Order of two Bloch levels at Γ in a tetragonal lattice with space group P4/mnc

A particle in the infinite continuum has H = −∇² + V, with

V = −1.5 C₁ + 2 C₂
C₁ = sin 2x sin y − sin x sin 2y
C₂ = cos 2x cos y cos z + cos x cos 2y cos z

The coordinates are the phases bᵢ·r of the cell's reciprocal basis, so ∇² = ∂x² + ∂y² + 1.5∂z², with energies in units of ħ²b₁²/2m. Reciprocal vectors G = (h, j, l) have integer entries, and |G|² = h² + j² + 1.5l².

At Bloch vector k = (0, 0, 0), sector A is even under (x, y, z) → (y, −x, −z), and odd under (−x + π, y + π, z + π) and (−y + π, −x + π, z + π). Sector B is even under (y + π, x + π, z + π), and odd under (−x + π, y + π, z + π) and (y, −x, −z). Bound their lowest levels, E_A and E_B, and Δ = E_B − E_A.

Bounds are rounded outwards (lower ones down, upper ones up). Percentages and bounds on Δ come from the printed numbers.

Term by term V ≥ −(1.5×2 + 2×2) = −7, and subdividing the cell proves V ≥ v = −4.01.

Sector A has symmetrized waves of kinetic energy 1, 1.5, 3.5, …, of which 15 are needed.

function | kinetic energy t | mean square
f₁ = cos x + cos y | 1 | 1
f₂ = cos x cos y cos z | 3.5 | 1/8
f₃ = cos 2x cos y + cos x cos 2y | 5 | 1/2
f₄ = cos 2x cos z + cos 2y cos z | 5.5 | 1/2
f₅ = sin 2x sin y cos z − sin x sin 2y cos z | 6.5 | 1/4
f₆ = cos x cos 2z + cos y cos 2z | 7 | 1/2
f₇ = cos 3x + cos 3y | 9 | 1
f₈ = cos 2x cos 2y cos z | 9.5 | 1/8
f₉ = sin 3x sin y − sin x sin 3y | 10 | 1/2
f₁₀ = cos 2x cos y cos 2z + cos x cos 2y cos 2z | 11 | 1/4
f₁₁ = cos 3x cos y cos z + cos x cos 3y cos z | 11.5 | 1/4
f₁₂ = cos 3x cos 2y + cos 2x cos 3y | 13 | 1/2
f₁₃ = sin 3x sin 2y cos z − sin 2x sin 3y cos z | 14.5 | 1/4
f₁₄ = cos 3x cos 2z + cos 3y cos 2z | 15 | 1/2
f₁₅ = cos 3x cos 2y cos 2z + cos 2x cos 3y cos 2z | 19 | 1/4

C₁f₁ = (1/2) f₉
C₂f₁ = f₂ + (1/2) f₄ + f₈ + (1/2) f₁₁
Vf₁ = 2 f₂ + f₄ + 2 f₈ − 0.75 f₉ + f₁₁
C₁f₂ = −(1/4) f₅ + (1/4) f₁₃
C₂f₂ = (1/8) f₁ + (1/8) f₃ + (1/8) f₆ + (1/8) f₇ + (1/8) f₁₀ + (1/8) f₁₂ + (1/8) f₁₄ + (1/8) f₁₅
Vf₂ = 0.25 f₁ + 0.25 f₃ + 0.375 f₅ + 0.25 f₆ + 0.25 f₇ + 0.25 f₁₀ + 0.25 f₁₂ − 0.375 f₁₃ + 0.25 f₁₄ + 0.25 f₁₅

So f₁ has energy θ = 1, and squared couplings (after normalization) w₂ = 2²/8 = 0.5, w₄ = 1²/2 = 0.5, w₈ = 2²/8 = 0.5, w₉ = 0.75²/2 = 0.28125 and w₁₁ = 1²/4 = 0.25. Orthogonal to f₁ and f₂, H ≥ t + v ≥ 1.5 − 4.01 = −2.51. So E = −2.52 is a lower bound if the Schur complement of H − E on f₁ and f₂ is nonnegative. Each other function lowers that by at most the product of its couplings over t + v − E, which leaves [[a, b], [b, c]], with
a = 3.52 − 0.5/4.01 − 0.5/8.01 − 0.28125/8.51 − 0.25/10.01 ≥ 3.274
c = 0.7525 − 0.03125/3.51 − (9/256)/5.01 − 0.03125/5.51 − 0.0625/7.51 − 0.015625/9.51 − 0.03125/11.51 − (9/256)/13.01 − 0.03125/13.51 − 0.015625/17.51 ≥ 0.712
b = 0.25
As a > 0 and ac ≥ b², E_A ≥ −2.52. From above, f₁ + u f₂ has energy (1 + 0.5 u + 0.4375 u²)/(1 + 0.125 u²), and u = −0.74 gives E_A ≤ 0.82.

Sector B starts at t = 1, 2, 5, …, of which eleven are needed.

function | t | mean square
g₁ = cos x − cos y | 1 | 1
g₂ = sin x sin y | 2 | 1/4
g₃ = cos 2x cos y − cos x cos 2y | 5 | 1/2
g₄ = cos 2x cos z − cos 2y cos z | 5.5 | 1/2
g₅ = sin 2x sin y cos z + sin x sin 2y cos z | 6.5 | 1/4
g₆ = sin 2x sin 2y | 8 | 1/4
g₇ = cos 3x − cos 3y | 9 | 1
g₈ = sin 3x sin y + sin x sin 3y | 10 | 1/2
g₉ = cos 3x cos y cos z − cos x cos 3y cos z | 11.5 | 1/4
g₁₀ = cos 3x cos 2y − cos 2x cos 3y | 13 | 1/2
g₁₁ = sin 3x sin 2y cos z + sin 2x sin 3y cos z | 14.5 | 1/4

C₁g₁ = g₂ − g₆ + (1/2) g₈
C₂g₁ = −(1/2) g₄ + (1/2) g₉
Vg₁ = −1.5 g₂ − g₄ + 1.5 g₆ − 0.75 g₈ + g₉
C₁g₂ = (1/4) g₁ + (1/4) g₃ − (1/4) g₇ + (1/4) g₁₀
C₂g₂ = −(1/4) g₅ + (1/4) g₁₁
Vg₂ = −0.375 g₁ − 0.375 g₃ − 0.5 g₅ + 0.375 g₇ − 0.375 g₁₀ + 0.5 g₁₁

Here θ = 1, and w₂ = 1.5²/4 = 0.5625, w₄ = 1²/2 = 0.5, w₆ = 1.5²/4 = 0.5625, w₈ = 0.75²/2 = 0.28125 and w₉ = 1²/4 = 0.25. Keeping g₁ and g₂, with E = 0.03 below 5 − 4.01:
a = 0.97 − 0.5/1.46 − 0.5625/3.96 − 0.28125/5.96 − 0.25/7.46 ≥ 0.404
c = 0.4925 − 0.0703125/0.96 − 0.0625/2.46 − 0.140625/4.96 − 0.0703125/8.96 − 0.0625/10.46 ≥ 0.351
b = −0.375
As a > 0 and ac ≥ b², E_B ≥ 0.03. From above, g₁ + u g₂ has energy (1 − 0.75 u + 0.5 u²)/(1 + 0.25 u²), and u = 1.1 gives E_B ≤ 0.60.

So far −0.79 ≤ Δ ≤ 3.12, which leaves the order open. Now let P project on a sector's n functions of least kinetic energy, listed above or not. Ritz's upper bound ignores the rest. Schur's lower bound keeps the couplings to them, but lowers V to −4.01 among them. Aronszajn's lowers W = V + 4.01 ≥ 0 to WP(PWP)⁻¹PW, and also bounds the second level, which Temple's inequality needs.

sector | n | Ritz (upper) | Schur | Aronszajn | Temple | (upper − best lower)/splitting | time
A | 1 | 1.00 | −2.52 | −2.52 | no bound | 1643% | 4 ms
A | 3 | 0.82 | −0.04 | 0.20 | no bound | 289% | 5 ms
A | 7 | 0.70 | 0.49 | 0.50 | −3.98 | 93% | 5 ms
A | 16 | 0.5737 | 0.5682 | 0.5685 | 0.3761 | 2.4% | 6 ms
A | 37 | 0.56956 | 0.56928 | 0.56928 | 0.55218 | 0.13% | 9 ms
A | 84 | 0.56931649 | 0.56931612 | 0.56931612 | 0.56927232 | 0.00017% | 20 ms
B | 1 | 1.00 | −2.21 | −2.06 | no bound | 1428% | 5 ms
B | 3 | 0.59 | 0.04 | 0.11 | −0.97 | 224% | 5 ms
B | 8 | 0.43 | 0.31 | 0.31 | −0.02 | 56% | 5 ms
B | 18 | 0.3577 | 0.3544 | 0.3545 | 0.3304 | 1.5% | 7 ms
B | 40 | 0.355151 | 0.355084 | 0.355085 | 0.354100 | 0.031% | 9 ms
B | 88 | 0.35509220 | 0.35509200 | 0.35509201 | 0.35508694 | 8.9×10⁻⁵% | 20 ms

Hence −0.21422448 ≤ Δ ≤ −0.21422392, and B is lower. Among all the levels at this k (uncertified), E_A is band 5 and E_B is band 2.

First-order perturbation theory gives Δ = 0, missing the splitting. Second order gives 1 − 0.5/2.5 − 0.5/4.5 − 0.5/8.5 − 0.28125/9 − 0.25/10.5 ≈ 0.5750 for A, which is provably too high, by about 2.7% of |Δ|. For B it gives 1 − 0.5625/1 − 0.5/4.5 − 0.5625/7 − 0.28125/9 − 0.25/10.5 ≈ 0.1910, which is provably too low, by about 77% of |Δ|.

Against E_A ≈ 0.5693, at n = 7 the Ritz value, 0.6924, is 0.1231 too high and the Schur bound, 0.4953, is 0.0740 too low. The omitted part of the state has mean kinetic energy 10 and mean potential −0.7 (uncertified), where the bound assumes −4.01. Giving every omitted function the least of their kinetic energies, 9, makes the Schur bound 0.4407, which multiplies its error by 1.7. Using the floor −7 instead makes the Schur bound 0.2839, which multiplies its error by 3.9.